Testing whether energies add for a sextic potential in two dimensions

(a) A particle in two dimensions has H = −∇² + V with V = 9r⁶ + 2r⁴ + r²/4 (ħ²/2m = 1). E₀ is its lowest energy with angular momentum ℓ = 1. Writing ψ = re^(iθ)f(r) makes f a radial function in 4 dimensions, with ∇²f = f″ + 3f′/r and weight r³. Let e₁ and e₂ be the corresponding energies with V replaced by V₁ = 2r⁴ and by V₂ = 9r⁶ + r²/4. Prove or refute the claim E₀ ≥ e₁ + e₂.
(b) As in (a), with V = 9r⁶ + 2r⁴ + 2r², V₁ = 2r² and V₂ = 9r⁶ + 2r⁴.

Bounds are rounded outwards (lower ones down, upper ones up). Percentages and bounds on e₁ + e₂ come from the rounded numbers as printed.

(a) Adding the two Hamiltonians counts the kinetic energy twice, so the claim is not automatic. For real W(r), integrating ‖f′ + Wf‖² by parts gives H = A†A + U, with A = d/dr + W and U = V + div W − W², where div W = W′ + 3W/r (it is enough to treat f that vanish near r = 0). As A†A ≥ 0, H ≥ inf U, and a number lies under U if the difference can be written with no negative term.

For V₁. With W = ar, U = 2r⁴ − a²r² + 4a, and inf U is largest near a = 2.00. For W = 2r,
  div W = 8 and W² = 4r²
  U = 2r⁴ − 4r² + 8
  U − 6 = 2r⁴ − 4r² + 2 = 2(r² − 1)² ≥ 0
so e₁ ≥ 6.

For V₂. With W = ar, U = 9r⁶ + (1/4 − a²)r² + 4a, and inf U is largest near a = 3.25. For W = 3r,
  div W = 12 and W² = 9r²
  U = 9r⁶ − 35r²/4 + 12
  U − 69/8 = 9r⁶ − 35r²/4 + 27/8 = (r² − 1/2)²(9r² + 1) + 8(r² − 5/8)² ≥ 0
so e₂ ≥ 69/8 > 8.62.

For V. The state f = e^(−ar²/2) has ⟨rⁿ⁺²⟩/⟨rⁿ⟩ = (n + 4)/(2a), and kinetic energy 2a. So ⟨H⟩ = 2a + 216/a³ + 12/a² + 1/(2a), which has a minimum near a = 4.42, and a = 4 gives E₀ ≤ 8 + 27/8 + 3/4 + 1/8 = 49/4 = 12.25.

So E₀ ≤ 12.25 < 14.62 ≤ e₁ + e₂, and the claim is false. Numerically (uncertified) e₁ ≈ 6.796, e₂ ≈ 11.035 and E₀ ≈ 11.703, so the sum is off by 52% of the height above the bottom of the well.

(b) For V₁. With W = ar, U = (2 − a²)r² + 4a, and inf U is largest near a = 1.41. For W = 141r/100,
  div W = 141/25 and W² = 19881r²/10000
  U = 119r²/10000 + 141/25
  U − 141/25 = 119r²/10000 ≥ 0
so e₁ ≥ 141/25 = 5.64.

For V₂. With W = br³ + ar, U = (9 − b²)r⁶ + (2 − 2ab)r⁴ + (6b − a²)r² + 4a, and inf U is largest near a = 2.82 and b = 1.82. For W = 9r³/5 + 14r/5,
  div W = 54r²/5 + 56/5 and W² = 81r⁶/25 + 252r⁴/25 + 196r²/25
  U = 144r⁶/25 − 202r⁴/25 + 74r²/25 + 56/5
  U − 56/5 = 144r⁶/25 − 202r⁴/25 + 74r²/25 = (144/25)r²(r² − 101/144)² + 91r²/720 ≥ 0
so e₂ ≥ 56/5 = 11.2.

For V. The state f = e^(−ar²/2) has ⟨rⁿ⁺²⟩/⟨rⁿ⟩ = (n + 4)/(2a), and kinetic energy 2a. So ⟨H⟩ = 2a + 216/a³ + 12/a² + 4/a, which has a minimum near a = 4.53, and a = 5 gives E₀ ≤ 10 + 216/125 + 12/25 + 4/5 = 1626/125 < 13.01.

So E₀ ≤ 13.01 < 16.84 ≤ e₁ + e₂, and the claim is false. Numerically (uncertified) e₁ ≈ 5.657, e₂ ≈ 11.583 and E₀ ≈ 12.533, so the sum is off by 38% of the height above the bottom of the well.